Ground state of a quantum tree with five Dirichlet ends

The wires are BD, CO, CO of length 1; BE, DG, FI, AO of length 2; AB, AC, DF, FH, HO, HO of length 3. On each, the Hamiltonian is −d²/dx². At an end marked O, ψ = 0. At the vertices A to I, ψ is continuous and its outgoing slopes add up to zero. Bound the lowest level λ₁.

Bounds are rounded outwards (lower ones down, upper ones up), and the tabulated energies are rounded up. Gaps come from the printed bounds.

The total length is 29, and cutting BE, DG or FI would isolate a part from O, so rearrangement onto an interval with one free end gives λ₁ ≥ π²/3364 ≥ 0.00293.

The torsion function w solves −w″ = 1. Its vertex values, named after the vertices, obey Σ(own − neighbour's)/ℓ = Σℓ/2, summed over a vertex's wires, of lengths ℓ:

7A − 2B − 2C = 24
−2A + 11B − 6D − 3E = 18
−2A + 14C = 15
−6B + 11D − 2F − 3G = 18
−B + E = 2
−2D + 7F − 2H − 3I = 24
−D + G = 2
−2F + 6H = 27
−F + I = 2

So (A, B, C, D, E, F, G, H, I) = (8028, 19605, 1749, 21216, 20729, 19305, 22340, 8964, 20429)/562.

wire | ℓ | w, with x from the first end | maximum | ∫w | ∫w²
AB | 3 | 4014/281 + 2351x/281 − x²/2 | 34.88 at B | 76.0 | 2031.94
AC | 3 | 4014/281 − 625x/281 − x²/2 | 14.28 at A | 28.3 | 299.36
BD | 1 | 19605/562 + 946x/281 − x²/2 | 37.75 at D | 36.4 | 1325.72
BE | 2 | 19605/562 + 2x − x²/2 | 36.88 at E | 72.4 | 2624.15
DF | 3 | 10608/281 + 103x/281 − x²/2 | 37.82 at x = 103/281 | 110.4 | 4066.11
DG | 2 | 10608/281 + 2x − x²/2 | 39.75 at G | 78.2 | 3055.86
FH | 3 | 19305/562 − 1302x/281 − x²/2 | 34.35 at F | 77.7 | 2097.47
FI | 2 | 19305/562 + 2x − x²/2 | 36.35 at I | 71.4 | 2547.39
AO | 2 | 4014/281 − 1726x/281 − x²/2 | 14.28 at A | 15.0 | 145.82
CO | 1 | 1749/562 − 734x/281 − x²/2 | 3.112 at C | 1.6 | 3.50
CO | 1 | 1749/562 − 734x/281 − x²/2 | 3.112 at C | 1.6 | 3.50
HO | 3 | 4482/281 − 2145x/562 − x²/2 | 15.95 at H | 26.2 | 292.32
HO | 3 | 4482/281 − 2145x/562 − x²/2 | 15.95 at H | 26.2 | 292.32

For a positive function, the least value of −w″/w is a lower bound (Barta), so λ₁ ≥ 1/max w ≥ 0.02515. As a trial state, w gives λ₁ ≤ ∫w/∫w² ≈ 621.4/18785, at most 0.03308.

A bound on λ₂ comes from the trace of the Green function. Between vertices it is the inverse R of the conductance matrix, and 281R has the lower triangle

A: 322
B: 238 799
C: 46 34 127
D: 210 705 30 870
E: 238 799 34 705 1361
F: 126 423 18 522 423 819
G: 210 705 30 870 705 522 1432
H: 42 141 6 174 141 273 174 372
I: 126 423 18 522 423 819 522 273 1381

Setting ψ = 0 at all vertices lowers no level, and reduces Σ1/λₙ by T = Σℓ(Rᵤᵤ + Rᵤᵥ + Rᵥᵥ)/3 = (4077 + 1485 + 2374 + 5918 + 6633 + 6344 + 4392 + 6038 + 644 + 127 + 127 + 1116 + 1116)/843 = 40391/843. It leaves the lowest levels π²/9 and π²/9. So 1/λ₁ ≤ T + 9/π², or λ₁ ≥ 0.02048, and 1/λ₂ ≤ T + 18/π² − 1/0.03308, or λ₂ ≥ 0.0512.

The energy of w is 621.4/18785 ≈ 0.03308, and its variance is 29/18785 − 0.03308² ≈ 0.0004495. Temple's bound is 0.03308 − 0.0004495/(0.0512 − 0.03308), so λ₁ ≥ 0.00827, no better than Barta's 0.02515. Each further step solves −v″ = w and replaces w by v. The table gives its energy and variance, and Temple's bound both with λ₂ ≥ 0.0512 and with λ₂ ≥ 0.126, which an exact count of levels proves.

step | upper | variance | lower, with 0.0512 | with 0.126 | smaller gap/upper | time so far
1 | 0.03308 | 0.0004495 | 0.00827 | 0.02824 | 15% | <1 ms
2 | 0.0320546 | 3.07×10⁻⁶ | 0.031894 | 0.032021 | 0.10% | 3 ms
3 | 0.032042166 | 4.49×10⁻⁸ | 0.03203982 | 0.03204168 | 0.0015% | 5 ms
4 | 0.0320419211 | 1.18×10⁻⁹ | 0.032041859 | 0.032041908 | 4.1×10⁻⁵% | 7 ms